Three lower bounds compared for a Hulthén potential with exponential terms

A particle in three dimensions has H = −∇² + V with V = −10/(e^r − 1) − 2e^(−r) − 4e^(−2r) (ħ²/2m = 1). E₀ is its lowest energy. Bound E₀ by a solvable potential, by a factorization and by Temple's inequality.

Bounds are rounded outwards (lower ones down, upper ones up), and energy variances are rounded up. Gaps, percentages and ratios of misses come from the rounded numbers as printed.

The ground state has no node, so work among s states. On u = rψ, with u(0) = 0, H acts as −u″ + Vu. Put z = 1 − e^(−r) ∈ (0, 1), so that z′ = 1 − z and V = −10/z + 4 + 10z − 4z².

The Hulthén potential V₀ = −31/(3z) has levels eₙ = −(31/3 + (n + 1)²)²/(2n + 2)² while (n + 1)² < 31/3, and a continuum from −31/3. Since
  z(V − V₀ − 562/75) = 1/3 − 262z/75 + 10z² − 4z³ = (z − 1/5)²(25/3 − 4z) + z²/15 ≥ 0
min–max gives E₀ ≥ −289/9 + 562/75 = −5539/225.

For real W(r), integrating ‖u′ + Wu‖² by parts gives H = A†A + U, with A = d/dr + W and U = V + W′ − W² (it is enough to treat u that vanish near r = 0). As A†A ≥ 0, E₀ ≥ inf U, and a number lies under U if the difference can be written with no negative term. With W = a/z + b + kz, U = −(a² + a)/z² + (−2ab + a − 10)/z − 2ak − b² + k + 4 + (−2bk − k + 10)z − (k² + 4)z², and inf U is largest near a = −1.00, b = 5.56 and k = 0.372. For W = −1/z + 67/12 + z/3,
  W′ = 1/z² − 1/z + 1/3 − z/3 and W² = 1/z² − 67/(6z) + 4393/144 + 67z/18 + z²/9
  U = 1/(6z) − 3769/144 + 107z/18 − 37z²/9
  z(U + 9737/400) = 1/6 − 412z/225 + 107z²/18 − 37z³/9 = (z − 1/5)²(25/6 − 37z/9) + 2z²/15 ≥ 0
so E₀ ≥ −9737/400 = −24.3425.

Let E₁ be the bottom of the rest of the spectrum in this sector. The Hulthén potential V₀ = −11/z has levels eₙ = −(11 + (n + 1)²)²/(2n + 2)² while (n + 1)² < 11, and a continuum from −11. Since
  z(V − V₀ − 49/5) = 1 − 29z/5 + 10z² − 4z³ = (z − 3/8)²(7 − 4z) + 1/64 + z/80 ≥ 0
min–max gives E₁ ≥ −225/16 + 49/5 = −341/80 > −5. If E₁ ≥ ρ, then (H − E₀)(H − ρ) ≥ 0, so a state of mean energy η < ρ and variance σ² gives Temple's bounds η − σ²/(ρ − η) ≤ E₀ ≤ η.

For u = (1 + z/2)φ with φ = z e^(−5r), (H + 24)u = (−z/2 + z² − 2z³)φ. Averaging over the normalized φ², ⟨zⁿ⁺¹⟩/⟨zⁿ⟩ = (n + 3)/(n + 13), so ⟨z⟩ = 3/13, ⟨z²⟩ = 6/91, ⟨z³⟩ = 2/91, ⟨z⁴⟩ = 3/364, ⟨z⁵⟩ = 3/884 and ⟨z⁶⟩ = 1/663. Then
  ‖u‖² = ⟨1 + z + z²/4⟩ = 1 + 3/13 + 3/182 = 227/182
  (u, (H + 24)u) = ⟨−z/2 + 3z²/4 − 3z³/2 − z⁴⟩ = −3/26 + 9/182 − 3/91 − 3/364 = −3/28
  ‖(H + 24)u‖² = ⟨z²/4 − z³ + 3z⁴ − 4z⁵ + 4z⁶⟩ = 3/182 − 2/91 + 9/364 − 3/221 + 4/663 = 31/2652
so η = −24 + (−3/28)/(227/182) = −10935/454 and σ² = (31/2652)/(227/182) − (39/454)² < 0.002. Thus E₀ ≥ −10935/454 − 0.002/(−5 + 10935/454) > −24.086008.

So −24.086008 ≤ E₀ ≤ −24.085903, a gap of 0.00044% of the binding energy. Numerically (uncertified) E₀ ≈ −24.0859809. On the same scale the lower bounds −24.617778, −24.342500 and −24.086008 miss it by 2.2%, 1.1% and 0.00011%, and the upper by 0.00032%. Here Temple's inequality comes 0.2565191/0.0000271 ≈ 9466 times closer than the factorization.